Model of an ion on its first red and second blue sidebands: lowest level of a sector

A doublet (σz = ±1, σ₊ = σ₋† = |↑⟩⟨↓|) couples to an untruncated oscillator a. In units of a's quantum,
H = a†a + 2.5σz + 0.6(aσ₊ + a†σ₋) + 0.1(a†²σ₊ + a²σ₋).
Enclose the lowest energy E among the states that H connects to |0,↓⟩ (no quanta).

Bounds are rounded outwards (lower ones down, upper ones up). Gaps, misses and percentage errors come from the printed numbers.

aσ₊ annihilates |0,↓⟩, and a†²σ₊ and a†σ₋ alternately generate |0,↓⟩, |2,↑⟩, |3,↓⟩, |5,↑⟩, |6,↓⟩, …. In this chain d(n) = ⟨n|H|n⟩ and β(n) = ⟨n−1|H|n⟩², counting sites from 0.
|3j,↓⟩: d(2j) = 3j − 2.5, β(2j) = 0.36(3j).
|3j+2,↑⟩: d(2j+1) = (3j+2) + 2.5 = 3j + 4.5, β(2j+1) = 0.01(3j+2)(3j+1).
Thus d = −2.5, 4.5, 0.5, 7.5, 3.5, 10.5, 6.5, 13.5, … and β = 0, 0.02, 1.08, 0.2, 2.16, 0.56, 3.24, 1.1, ….

For any weight q > 0, a link can lower the energy by at most qψ(n)² + (β/q)ψ(n−1)², by a completed square. So H ≥ diag R, with R(n) = d(n) − q(n) − β(n+1)/q(n+1) and q(0) = 0. The weights q(2j) = 0.1(3j) and q(2j+1) = 3j+2 give
R(2j) = 3j − 2.5 − 0.1(3j) − 0.01(3j+1) = 2.67j − 2.51,
R(2j+1) = 3j + 4.5 − (3j+2) − 3.6 = −1.1.
So R = −2.51, −1.1, 0.16, −1.1, 2.83, … and E ≥ R(0) = −2.51.

Now keep sites 0 to 3 exact. For the tail, q(2j) = 0.8(3j) and q(2j+1) = 0.8(3j+2) give
R(2j) = 3j − 2.5 − 0.8(3j) − 0.0125(3j+1) = 0.5625j − 2.5125,
R(2j+1) = 3j + 4.5 − 0.8(3j+2) − 0.45 = 0.6j + 2.45.
Beyond site 3, R(n) ≥ R(4) = −1.3875 ≥ x = −2.5032, so there the pivots of H − x, eliminated inwards by p(n) = d(n) − x − β(n+1)/p(n+1), are at least q(n). From q(4) = 4.8, rounding down:
p(3): 10.0032 − 2.16/4.8 → 9.5532
p(2): 3.0032 − 0.2/9.5532 → 2.9822
p(1): 7.0032 − 1.08/2.9822 → 6.641
p(0): 0.0032 − 0.02/6.641 → 0.0001
All are positive, so E ≥ −2.5032. The state ψ = (100, −2, 1) has Σψ² = 10005 and Σdψ² = −25000 + 18 + 0.5 = −24981.5, and the links subtract 2(200√0.02 + 2√1.08) ≥ 60.7, so ⟨H⟩ ≤ (−24981.5 − 60.7)/10005 ≤ −2.5029.

The coupling lowers the level by S = d(0) − E ≈ 0.00301. Each row is a separate certificate, whose pivots keep more digits than the worked ones.
last site kept | lower (pivots) | upper (chain cut there) | gap/S | time
1 | −2.50306 | −2.50285 | 0.070 | 3 ms
2 | −2.5030133 | −2.5030105 | 9.3e-4 | 3 ms
3 | −2.503011664 | −2.503011611 | 1.8e-5 | 3 ms

The bound −2.51 misses by 232% of S, of which 11% is ⟨R⟩ − R(0) and 89% the dropped squares. Uncertified, ⟨a†a⟩ ≈ 0.00107 and ⟨σz⟩ ≈ −0.999.

Second-order perturbation theory about site 0 gives −2.5 − 0.02/7 ≈ −2.502857, which is too high by 5.1% of S. Fourth order adds (0.02/7²)(0.02/7 − 1.08/3) ≈ −0.000146, and the sum, −2.503003, is too high by 0.29% of S.

With the couplings scaled by λ, new round weights, and the miss and S taken from each row's upper bound:
λ | bound from the least R | E | its miss/S
0.25 | −2.500625 | [−2.500180, −2.500179] | 249%
0.5 | −2.502500 | [−2.500724, −2.500723] | 246%
1.5 | −2.52250 | [−2.50728, −2.50727] | 209%
2 | −2.5400 | [−2.5145, −2.5144] | 178%
3 | −2.5900 | [−2.5508, −2.5507] | 78%